Onsager's lower bound for Sr⁷⁺

Sr⁷⁺ (gallium-like strontium) has 31 electrons and a fixed nucleus, with H = Σᵢ(−½∇ᵢ² − 38/rᵢ) + W (continuum, nonrelativistic, atomic units), where W sums 1/rᵢⱼ over 465 pairs. Bound its lowest energy E by replacing W with a one-electron potential.

Bounds are rounded outwards (lower ones down, upper ones up). Gaps and percentages come from the printed numbers.

The Hartree–Fock determinant [Ar] 3d¹⁰ 4s² 4p ²P° gives E ≤ −3117.8. Its repulsion, 1080.0, is a spherical Hartree energy of 1179.0 less X = 99.0 for exchange and self-interaction. Dropping W leaves hydrogenic shells with 2, 8, 18 and 3 electrons, so E ≥ −38²(2/2 + 8/8 + 18/18 + 3/32) ≥ −4467.4.

Smear each electron into a unit cloud ∝ exp(−|x − xᵢ|²/s²). By Newton's theorem two clouds repel by at most 1/rᵢⱼ, and the 31 clouds minus any screening charge σ have positive Coulomb energy, a square that we drop. If σ is a sum of Gaussians with charges q and radii a,

W ≥ Σᵢu(rᵢ) − D,  u(r) = Σq erf(r/√(a² + s²))/r − 1/(√(2π)s),  D = ΣΣqq′/√(π(a² + a′²)).

The electrons are now independent, so E is at least the sum of the 31 lowest levels of −½∇² − 38/r + u, less D. One Gaussian, with q = 26.9, a = 0.29 and s = 0.1, makes u = 26.9 erf(r/√0.0941)/r − 1/(0.1√(2π)) and D = 26.9²/(0.29√(2π)) ≤ 995.45. Sturm counts bound the levels from below, per electron: 1s² −627.76, 2s² −94.79, 2p⁶ −92.34, 3s² −20.99, 3p⁶ −18.65, 3d¹⁰ −13.36, 4s² −11.09, 4p −10.36, so E ≥ −2319.16 − 995.45 ≥ −3314.7.

Mean radii run from 0.040 to 1.3, so let each electron take, at each r, the allowed s that makes u largest. Each row refits the parameters (the first four rows start from the later ones), and its gap is measured from −3117.8.

Gaussians in σ | total charge | allowed widths | E ≥ | gap | gap/X | seconds
1 | 26.9 | 0.1 | −3314.7 | 196.9 | 1.99 | 0.5
4 | 30.9 | 0.084 | −3278.2 | 160.4 | 1.62 | 0.5
4 | 30.9 | 0.052, 0.15 | −3232.3 | 114.5 | 1.16 | 0.6
4 | 31 | 0.042, 0.084, 0.18 | −3223.0 | 105.2 | 1.06 | 0.8
1 | 25.4 | all | −3275.0 | 157.2 | 1.59 | 0.3
2 | 29.5 | all | −3214.2 | 96.4 | 0.974 | 0.4
3 | 30.1 | all | −3210.5 | 92.7 | 0.936 | 1
4 | 30.9 | all | −3209.7 | 91.9 | 0.928 | 2

Of the first row's gap, more Gaussians alone remove 19%, free widths alone 20%, and both 53%.

With the single width 0.084, (q, a) = (1.5, 0.085), (6.8, 0.14), (17.1, 0.39), (5.5, 0.94) gives D ≤ 1072.26 and, per electron, the lower bounds 1s² −612.65, 2s² −89.25, 2p⁶ −84.75, 3s² −19.73, 3p⁶ −17.39, 3d¹⁰ −12.31, 4s² −9.11, 4p −8.45, so E ≥ −2205.87 − 1072.26 ≥ −3278.2.

The last row's (q, a) = (1.8, 0.041), (6.3, 0.12), (16.4, 0.37), (6.4, 0.86) gives D ≤ 1156.58 (the unrounded sum of self-energies near 31.5, 132, 290, 19.0 and cross terms near 101, 89.5, 15.1, 300, 52.4, 127). At a few radii, with one term for each Gaussian and the smeared electron's self-energy last, adding the terms as rounded:

r | best s | u(r) | screened charge 38 − ru
0.02 | 0.028 | 39 + 57 + 50 + 8 − 14 = 140 | 35.2
0.05 | 0.036 | 29.0 + 53.9 + 49.5 + 8.4 − 11.1 = 129.7 | 31.5
0.1 | 0.052 | 17.4 + 45.4 + 48.4 + 8.3 − 7.7 = 111.8 | 26.8
0.2 | 0.085 | 9.0 + 29.8 + 44.6 + 8.2 − 4.7 = 86.9 | 20.6
0.5 | 0.18 | 3.60 + 12.59 + 29.99 + 7.41 − 2.22 = 51.37 | 12.3
1 | 0.39 | 1.80 + 6.30 + 16.26 + 5.54 − 1.02 = 28.88 | 9.1
2 | 0.87 | 0.90 + 3.15 + 8.18 + 3.13 − 0.46 = 14.90 | 8.2

Its lowest levels, beside those of the bare nucleus:

subshell | electrons | −38²/2n² | level ≥ | running sum
1s | 2 | −722 | −588.95 | −1177.90
2s | 2 | −181 | −84.05 | −1346.00
2p | 6 | −181 | −77.72 | −1812.32
3s | 2 | −80.2 | −17.22 | −1846.76
3p | 6 | −80.2 | −14.78 | −1935.44
3d | 10 | −80.2 | −10.20 | −2037.44
4s | 2 | −45.1 | −5.46 | −2048.36
4p | 1 | −45.1 | −4.71 | −2053.07

So E ≥ −2053.07 − 1156.58 ≥ −3209.7, and the gap of 91.9 is 2.9% of the upper bound's size and 8.5% of the repulsion. Deleting each Gaussian in turn, without refitting, costs 32, 176, 345 and 20.

Evaluating each step in the determinant splits the gap (uncertified):

source | first row | last row
smearing | 96.7 | 40.2
square: clouds about their spherical mean | 62.4 | 50.1
square: that mean minus σ | 27.9 | 0.6
the rest: orbital relaxation, mesh and rounding | 9.9 | 1.0

The hole energy, u minus the potential of σ, stands in for exchange. Per electron:

orbital | ⟨r⟩ | s there | exchange | hole energy | ratio
1s | 0.040 | 0.033 | −12.9 | −19.5 | 1.5
2s | 0.18 | 0.078 | −4.86 | −8.56 | 1.8
2p | 0.15 | 0.068 | −4.74 | −9.55 | 2.0
3s | 0.50 | 0.18 | −2.16 | −3.85 | 1.8
3p | 0.50 | 0.18 | −1.99 | −3.91 | 2.0
3d | 0.49 | 0.17 | −1.71 | −3.83 | 2.2
4s | 1.3 | 0.53 | −0.536 | −1.37 | 2.6
4p | 1.3 | 0.53 | −0.528 | −1.28 | 2.4

Summed over the determinant's electrons, hole energies overshoot exchange by 13, 36, 36 and 2.4 in shells n = 1, 2, 3 and 4. The gap is 21 times the 4p orbital's binding energy, 4.38, far too coarse for ionization energies.